Free energy of the spin-½ Heisenberg antiferromagnet in a field on the square–octagon lattice at T = 4

The infinite square–octagon lattice has sites A, B, C and D in each cell (x,y). The bonds are A–B, A–C, A–D(0,−1), B–C(−1,0), B–D, C–D and their translates, where a bare letter means cell 0. Each site has Pauli matrices σ = (X, Y, Z), and H is the sum of σᵢ·σⱼ over bonds and −2 Zᵢ over sites. Bound f = −T ln tr e^(−H/T) per site.

Bounds are rounded outwards (lower ones down, upper ones up). Gaps and their scale Δ come from the printed numbers, and Δ is rounded up.

Cover the lattice with copies of a tile of N sites. The product of their Gibbs states gives Nf ≤ −T ln tr e^(−H_tile/T) + ⟨cut bonds⟩ (Gibbs–Bogoliubov). For a lower bound, put bonds related by H's symmetries in one class, and divide each coupling in the tile by the share of its class that the tiles keep. H is then the mean of that tiling's symmetric images, and as f is concave in H, Nf is at least the scaled tile's free energy.

The tile 1 = A, 2 = B, 3 = C, 4 = D has these levels, with Sᶻ = ΣZᵢ/2.
total spin 0: −8, 0
total spin 1: −4, 0 (×2)
total spin 2: 4
These are without the field, which adds −4 Sᶻ.
The trace is 2e^(2) + 4e^(1) + 5 + 3e^(−1) + e^(−2) + e^(−3) ≈ 31.940, and the cut bonds add 0.1465, so f ≤ −3.4272. It lacks a class of bond, and so gives no lower bound.

These are the bounds from the most compact tiles found, with times that leave out that search.
N | bonds kept | f ≥ | f ≤ | time
4 | 4 of 6 | – | −3.4272 | 0.02 s
8 | 9 of 12 | −4.1657 | −3.4684 | 0.07 s
12 | 14 of 18 | −3.7709 | −3.4790 | 5 s

Now order the sites by y, then x, then letter. Give each a shield, a few earlier sites, and let h be its bonds to earlier sites plus its field. By strong subadditivity, f is at least the mean over sites of ⟨h⟩ − T[S(site and shield) − S(shield)]. Each term alone is at least −T ln λmax(R), where R is e^(−h/T) traced over the site.
A has the earlier neighbour D(0,−1), and R has eigenvalues 2.206, 2.788. Its shield then grows by C(−1,0), D(1,−1), D(−1,0).
B has the earlier neighbours A, C(−1,0), and R has eigenvalues 2.255, 2.310, 2.900, 3.539. Its shield then grows by D(1,−1), D(−1,0).
C has the earlier neighbour A, and R has eigenvalues 2.206, 2.788. Its shield then grows by B, D(1,−1), D(2,−1).
D has the earlier neighbours C, B, and R has eigenvalues 2.255, 2.310, 2.900, 3.539. Its shield then grows by D(−1,0), D(−2,0).
So −ln(2.788 × 3.539 × 2.788 × 3.539) gives f ≥ −4.58. The Markov entropy decomposition instead minimizes that mean over density matrices that agree wherever their images under H's symmetries overlap, with shields grown to k sites. Its gap to the best tiling's f ≤ −3.4790 is given relative to Δ = 0.854, the most that the best lower bound lets f lie below −T ln 2.
k | unknown averages | f ≥ | gap/Δ | time
1 | 16 | −3.7322 | 30% | 0.2 s
2 | 22 | −3.6372 | 19% | 0.2 s
3 | 116 | −3.6312 | 18% | 0.4 s
4 | 490 | −3.6264 | 17% | 2 s

These are some uncertified averages in the density matrices that attain those bounds, with a dash where none of them holds the sites.
average | k = 1 | k = 2 | k = 4
⟨XX⟩ on A, B | −0.322 | −0.280 | −0.273
⟨ZZ⟩ on A, B | −0.248 | −0.209 | −0.203
⟨XX⟩ on A, D(0,−1) | −0.316 | −0.282 | −0.265
⟨ZZ⟩ on A, D(0,−1) | −0.244 | −0.208 | −0.198
⟨Z⟩ on A | 0.210 | 0.219 | 0.221
⟨ZZ⟩ on A, C(−1,0) | 0.323 | 0.128 | 0.096
⟨ZZ⟩ on D(0,−1), C(−1,0) | – | −0.165 | 0.036
⟨ZZ⟩ on C, B | 0.323 | 0.137 | 0.135

For comparison, the high-temperature series −T ln 2 − (17/4)T⁻¹ + (9/2)T⁻² − (49/24)T⁻³ is no bound. It is set beside the bounds on f here.
T | k = 3 ≥ | tiles ≤ | series
16 | −11.340 | −11.307 | −11.339
8 | −6.017 | −5.948 | −6.010
4 | −3.632 | −3.479 | −3.586
2 | −2.857 | −2.507 | −2.642
1 | −2.843 | −2.218 | −2.485